The anatomy of a DQG certificate for acrolein (H₂CCHCHO) with C1–H1 at 1.8 Å, (10e, 9o)

The model geometry is planar Cs, with these bond lengths in Å: C1–C2 1.33; C2–C3 1.46; C3–O 1.20; C1–H1 1.08; C1–H2 1.08; C2–H3 1.08; C3–H4 1.11. Angles: C3–C2–C1 122°, O–C3–C2 125°, H3–C2–C1 122°, H1–C1–C2 122°, H2–C1–C2 121°, H4–C3–C2 114°. Dihedrals: O–C3–C2–C1 180°, C3–C2–C1–H1 180°. From there C1–H1 is set to 1.8 Å, the pieces moving rigidly. H is the Coulomb Hamiltonian of 10 electrons in the 9 natural orbitals of a ¹A′ CASSCF/6-31G solution, with 10 inner orbitals (10 a′) kept full. This finite model is defined by its integrals in double precision, and its lower bounds say nothing about the continuum.

Orbitals (Cs labels; main atomic weights):
1 (a′): mixed; O 2s 33%, O 2p 25%, C3 2s 16%
2 (a′): σ(C1–C2); C2 2p 39%, C1 2p 32%
3 (a″): π(C–C, C–O); C2 2p 30%, C3 2p 28%, O 2p 22%
4 (a″): π(C1–C2, C3–O); O 2p 40%, C1 2p 28%, C2 2p 20%
5 (a′): σ(C1–H1); H1 1s 49%, C1 2p 40%
6 (a′): σ*(C1–H1); H1 1s 51%, C1 2p 34%
7 (a″): π*(C1–C2, C3–O); C1 2p 32%, C3 2p 28%, O 2p 25%
8 (a″): π*(C–C, C–O); C2 2p 35%, C3 2p 30%, C1 2p 20%
9 (a′): σ*(C1–C2); C1 2p 29%, C2 2p 26%, C2 2s 23%

The determinant Φ with occupations |222220000⟩ lies at −190.5429 hartree. E is H's lowest singlet eigenvalue, in millihartree (mEh) from there, and −E will be called the correlation energy. Which spin and symmetry blocks of the D, Q and G conditions carry the lower bound, and which squares hold its slack?

Energy bounds are rounded outwards (lower ones down, upper ones up). The gaps and percentages that follow come from the printed numbers, except the channels' shares in Φ and Ψ, which are rounded to add up to 100%.

⟨H⟩ is linear in the one- and two-electron density matrices (the moments), so its minimum under conditions that every state obeys is a lower bound, here certified in interval arithmetic. The minimizing moments are called the optimum. With annihilators a, occupations n = a†a and their total N, ⟨B†B⟩ ≥ 0 for any linear combination B of monomials aa (D), a†a† (Q) or a†a (G). The moments are spin-invariant, and obey the sum rules ⟨X(N − 10)⟩ = ⟨XS_z⟩ = 0 for X = 1 or a†a. So the 10 electrons form 15 singlet and 30 triplet pairs, and the 8 holes 10 and 18. The singlet operators are P(p,q) = (a_p↑a_q↓ + a_q↑a_p↓)/√2, P(p,p) = a_p↑a_p↓ and C(p,q) = (a†_p↑a_q↑ + a†_p↓a_q↓)/√2, and the triplets are represented by R(p,q) = a_p↑a_q↑ and M(p,q) = a†_p↑a_q↓. Each condition thus splits into a singlet and a triplet channel, which are matrices with a row for each operator.

Full CI (2,676 ¹A′ functions) gives a state Ψ with the leading weights |222220000⟩ 0.841, |222202000⟩ 0.059, |221120110⟩ 0.030, |222020200⟩ 0.024, |220220200⟩ 0.0072, |220220020⟩ 0.0046 and occupations 1.997, 1.982, 1.932, 1.892, 1.861, 0.140, 0.116, 0.063, 0.017. Ψ proves E ≤ −151.74 and is numerically exact, so a lower bound's gap to that is its own slack. DQG gives E ≥ −162.72 in 0.9 s, a gap of 10.98 mEh, or 7.2% of the correlation energy.

The multipliers found write H − L = Σ w B†B, with L the bound and w ≥ 0 in mEh, up to the sum rules and the spin average. So in Φ the squares add up to −L = 162.72 mEh. These are the largest, with the leading terms of each normalized B (all such details are uncertified).
block | terms of B that annihilate Φ | its other terms | w | ⟨B†B⟩ in Φ | product
G singlet A′ | 0.44 C(2,9) − 0.35 C(7,8) + 0.31 C(4,7) + … | −0.30 C(1,1) + 0.27 C(2,2) + 0.23 C(5,5) − 0.10 C(4,4) − 0.09 C(3,3) + … | 1511 | 0.017 | 25.7
G singlet A′ | 0.71 C(2,9) − 0.28 C(9,9) + 0.24 C(7,8) + … | −0.28 C(2,2) + 0.14 C(1,1) + 0.09 C(5,5) − 0.08 C(8,4) − 0.08 C(7,3) + … | 1133 | 0.021 | 23.8
G triplet A′ | 0.49 M(3,7) + 0.46 M(3,8) + 0.42 M(4,7) + … | −0.14 M(7,4) − 0.09 M(8,3) − 0.08 M(7,3) − 0.06 M(8,4) + … | 503 | 0.037 | 18.6
G singlet A′ | 0.51 C(5,6) − 0.47 C(6,6) + 0.31 C(2,9) + … | −0.47 C(5,5) + 0.22 C(2,2) + 0.14 C(6,5) + 0.09 C(1,1) + 0.08 C(4,4) + … | 736 | 0.023 | 16.9
That is 52% of the sum.

In Ψ they add up to the gap, and the bound would be exact if every B annihilated Ψ. These are the largest there.
block | terms of B that annihilate Φ | its other terms | w | ⟨B†B⟩ in Ψ | product
G singlet A′ | 0.71 C(2,9) − 0.28 C(9,9) + 0.24 C(7,8) + … | −0.28 C(2,2) + 0.14 C(1,1) + 0.09 C(5,5) − 0.08 C(8,4) − 0.08 C(7,3) + … | 1133 | 0.00057 | 0.646
D triplet A′ | 0.93 R(2,9) − 0.19 R(4,8) + 0.19 R(3,8) + … | none above 0.01 | 780 | 0.00078 | 0.608
G singlet A′ | 0.44 C(2,9) − 0.35 C(7,8) + 0.31 C(4,7) + … | −0.30 C(1,1) + 0.27 C(2,2) + 0.23 C(5,5) − 0.10 C(4,4) − 0.09 C(3,3) + … | 1511 | 0.00040 | 0.604
G singlet A′ | 0.51 C(5,6) − 0.47 C(6,6) + 0.31 C(2,9) + … | −0.47 C(5,5) + 0.22 C(2,2) + 0.14 C(6,5) + 0.09 C(1,1) + 0.08 C(4,4) + … | 736 | 0.00066 | 0.486
That is 21% of the sum.

Each channel's share of those two sums, over all its squares before rounding, and the bound without it:
channel | rows | in Φ | in Ψ | E ≥ without it | factor on the gap
D singlet | 45 | 8% | 8% | −166.58 | ×1.35
D triplet | 36 | < 1% | 7% | −163.41 | ×1.06
Q singlet | 45 | 6% | 8% | −168.24 | ×1.50
Q triplet | 36 | < 1% | 5% | −162.97 | ×1.02
G singlet | 81 | 56% | 51% | −869 | ×65.3
G triplet | 81 | 30% | 21% | −173.6 | ×1.99

Without the G singlet, the optimum violates G, for example on orbitals 3 [π(C–C, C–O)], 4 [π(C1–C2, C3–O)], 7 [π*(C1–C2, C3–O)] and 8 [π*(C–C, C–O)]. Take B₁ = a†₈↑a₇↑, B₂ = a†₄↑a₃↑ and B₃ = a†₄↑a₇↑.
rounded mean of | Ψ | optimum
B₁†B₁ = n₇↑(1−n₈↑) = n₇↑ − n₇↑n₈↑ | 0.056 | 0.269
B₂†B₂ = n₃↑(1−n₄↑) = n₃↑ − n₃↑n₄↑ | 0.052 | 0.246
B₃†B₃ = (1−n₄↑)n₇↑ = n₇↑ − n₄↑n₇↑ | 0.037 | 0.179
B₁†B₂ = a†₇↑a₈↑a†₄↑a₃↑ = a†₄↑a†₇↑a₈↑a₃↑ | −0.017 | −0.141
B₁†B₃ = −n₇↑a†₄↑a₈↑ | 0.000 | 0.173
B₂†B₃ = (1 − n₄↑)a†₃↑a₇↑ | 0.001 | 0.146
For B = B₁ + B₂ − B₃, the last column gives ⟨B†B⟩ = 0.269 + 0.246 + 0.179 − 2×0.141 − 2×0.173 − 2×0.146 = −0.226, against 0.109 in Ψ.

Without the G triplet, the optimum violates G, for example on orbitals 3 [π(C–C, C–O)], 5 [σ(C1–H1)], 6 [σ*(C1–H1)] and 7 [π*(C1–C2, C3–O)]. Take B₁ = a†₆↑a₅↓, B₂ = a†₅↑a₆↓ and B₃ = a†₃↑a₇↓.
rounded mean of | Ψ | optimum
B₁†B₁ = n₅↓(1−n₆↑) = n₅↓ − n₅↓n₆↑ | 0.928 | 0.928
B₂†B₂ = (1−n₅↑)n₆↓ = n₆↓ − n₅↑n₆↓ | 0.067 | 0.068
B₃†B₃ = (1−n₃↑)n₇↓ = n₇↓ − n₃↑n₇↓ | 0.017 | 0.020
B₁†B₂ = a†₅↓a₆↑a†₅↑a₆↓ = −a†₅↑a†₅↓a₆↓a₆↑ | 0.245 | 0.252
B₁†B₃ = a†₅↓a₆↑a†₃↑a₇↓ = −a†₃↑a†₅↓a₇↓a₆↑ | −0.019 | −0.043
B₂†B₃ = a†₆↓a₅↑a†₃↑a₇↓ = −a†₃↑a†₆↓a₇↓a₅↑ | −0.008 | 0.007
For B = B₁ − 3B₂ + 2B₃, the last column gives ⟨B†B⟩ = 0.928 + 9×0.068 + 4×0.020 − 6×0.252 − 4×0.043 − 12×0.007 = −0.148, against 0.149 in Ψ.

Without the Q singlet, the optimum violates Q, for example on orbitals 2 [σ(C1–C2)], 5 [σ(C1–H1)] and 6 [σ*(C1–H1)]. Take B₁ = a†₆↑a†₆↓, B₂ = a†₅↑a†₅↓ and B₃ = a†₂↑a†₂↓.
rounded mean of | Ψ | optimum
B₁†B₁ = (1−n₆↑)(1−n₆↓) = 1 − n₆↑ − n₆↓ + n₆↑n₆↓ | 0.925 | 0.924
B₂†B₂ = (1−n₅↑)(1−n₅↓) = 1 − n₅↑ − n₅↓ + n₅↑n₅↓ | 0.065 | 0.069
B₃†B₃ = (1−n₂↑)(1−n₂↓) = 1 − n₂↑ − n₂↓ + n₂↑n₂↓ | 0.004 | 0.005
B₁†B₂ = a₆↓a₆↑a†₅↑a†₅↓ = a†₅↑a†₅↓a₆↓a₆↑ | −0.245 | −0.254
B₁†B₃ = a₆↓a₆↑a†₂↑a†₂↓ = a†₂↑a†₂↓a₆↓a₆↑ | −0.008 | −0.063
B₂†B₃ = a₅↓a₅↑a†₂↑a†₂↓ = a†₂↑a†₂↓a₅↓a₅↑ | 0.002 | −0.006
For B = B₁ + 3B₂ + 3B₃, the last column gives ⟨B†B⟩ = 0.924 + 9×0.069 + 9×0.005 − 6×0.254 − 6×0.063 − 18×0.006 = −0.420, against 0.064 in Ψ.

Without the D singlet, the optimum violates D, for example on orbitals 5 [σ(C1–H1)], 6 [σ*(C1–H1)] and 9 [σ*(C1–C2)]. Take B₁ = a₅↓a₅↑, B₂ = a₆↓a₆↑ and B₃ = a₉↓a₉↑.
rounded mean of | Ψ | optimum
B₁†B₁ = n₅↑n₅↓ | 0.926 | 0.925
B₂†B₂ = n₆↑n₆↓ | 0.065 | 0.073
B₃†B₃ = n₉↑n₉↓ | 0.004 | 0.005
B₁†B₂ = a†₅↑a†₅↓a₆↓a₆↑ | −0.245 | −0.256
B₁†B₃ = a†₅↑a†₅↓a₉↓a₉↑ | −0.004 | −0.034
B₂†B₃ = a†₆↑a†₆↓a₉↓a₉↑ | 0.002 | −0.012
For B = B₁ + 3B₂ + 3B₃, the last column gives ⟨B†B⟩ = 0.925 + 9×0.073 + 9×0.005 − 6×0.256 − 6×0.034 − 18×0.012 = −0.329, against 0.089 in Ψ.

Without the D triplet, the optimum violates D, for example on orbitals 2 [σ(C1–C2)] and 9 [σ*(C1–C2)]. For B = a₉↑a₂↑, B†B = n₂↑n₉↑ has the mean 0.0012 in Ψ, but −0.0006 in that optimum.

Dropping a single symmetry block of G gives these lower bounds, and factors on the gap.
symmetry | rows | singlet | triplet
A′ | 41 | −854 (×64.0) | −173.2 (×1.95)
A″ | 40 | −168.44 (×1.52) | −163.08 (×1.03)